Barta's bound for the Heisenberg model on a 9-site fragment of the simple cubic lattice

For 9 spins 1/2, H = Σ Sᵢ·Sⱼ over 13 bonds: 1–2, 2–3, 2–4, 2–6, 3–5, 3–7, 4–5, 4–8, 5–9, 6–7, 6–8, 7–9, 8–9. Bound the lowest energy E with total Sᶻ = 1/2, and the step from E to the lowest energy with Sᶻ = 3/2.

Bounds are rounded outwards (lower ones down, upper ones up) unless marked “about”. Errors and the step's range come from the printed bounds.

Rotating the sublattice {2,5,7,8} by π about z (Marshall) makes every exchange element −1/2, so E ≥ min Hψ/ψ for any ψ > 0 on the 126 configurations with 4 spins down. By Lieb–Mattis the ground state has spin (5 − 4)/2 = 1/2, so E is its energy. If a counts antiparallel bonds, ψ = 1 has Hψ/ψ = 3.25 − a. As a is at most 13 and averages 13×2×4×5/(9×8) = 65/9, −9.75 ≤ E ≤ −3.972.

Take ψ = tᵃ with t = 1.31. Exchanging an antiparallel bond's spins adds −½t^(the change in a) to the diagonal energy. The worst configuration at each a:
a | configurations | down spins of the worst | Hψ/ψ
13 | 1 | {2,5,7,8} | −3.25 − ½(t⁻³ + 9t⁻⁴ + 3t⁻⁵) ≥ −5.390
12 | 1 | {3,4,6,9} | −2.75 − ½(3t⁻³ + 9t⁻⁴) ≥ −4.946
10 | 5 | {1,5,7,8} | −1.75 − ½(t³ + 6t⁻² + 3t⁻⁴) ≥ −5.132
9 | 18 | {2,5,6,9} | −1.25 − ½(6 + 3t⁻¹) ≥ −5.396
8 | 30 | {1,5,6,9} | −0.75 − ½(2t² + t + 2 + t⁻¹ + 2t⁻²) ≥ −5.086
7 | 25 | {2,3,5,6} | −0.25 − ½(3t² + 2t + 2) ≥ −5.135
6 | 31 | {1,5,7,9} | 0.25 − ½(t⁴ + t³ + 2t² + 2) ≥ −5.063
5 | 12 | {2,3,4,5} | 0.75 − ½(3t⁴ + t³ + t) ≥ −5.447
4 | 3 | {3,5,7,9} | 1.25 − ½(t⁵ + 3t⁴) ≥ −5.097
So E ≥ −5.447. Raising t worsens the row a = 5, and lowering it a = 9. Numerically, those values of a hold 0.77% and 31% of the true state's weight.

For comparison, H is the sum of the stars of 3 and 4 bonds around {2,5,7,8}, with the minima −(3 + 2)/4 and −(4 + 2)/4, so E ≥ −3×1.25 − 1.5 = −5.25.

The eigenvector certifies −5.00771 ≤ E ≤ −5.00770. Barta's and Rayleigh's bounds, each optimized, with parameters counted after symmetry and errors relative to that upper end:
  tᵃ (1 parameter): −5.406 (8.0%) and −4.848 (3.2%)
  a factor per bond and site (8 parameters): −5.207 (4.0%) and −4.962 (0.91%)
  + pairs at distance 2 (12 parameters): −5.191 (3.7%) and −4.982 (0.51%)
  + all pairs (12 parameters): −5.191 (3.7%) and −4.982 (0.51%)
Rayleigh's best t is about 1.366, and at its unrounded value Barta's bound is about −6.4.

With 3 spins down, such functions give [−4.118, −4.0541]. So by them alone the step lies between −4.118 + 4.982 = 0.864 and −4.0541 + 5.191 = 1.1369. That sector's eigenvector certifies [−4.05609, −4.05608], and the two eigenvectors narrow the difference to [0.95161, 0.95163].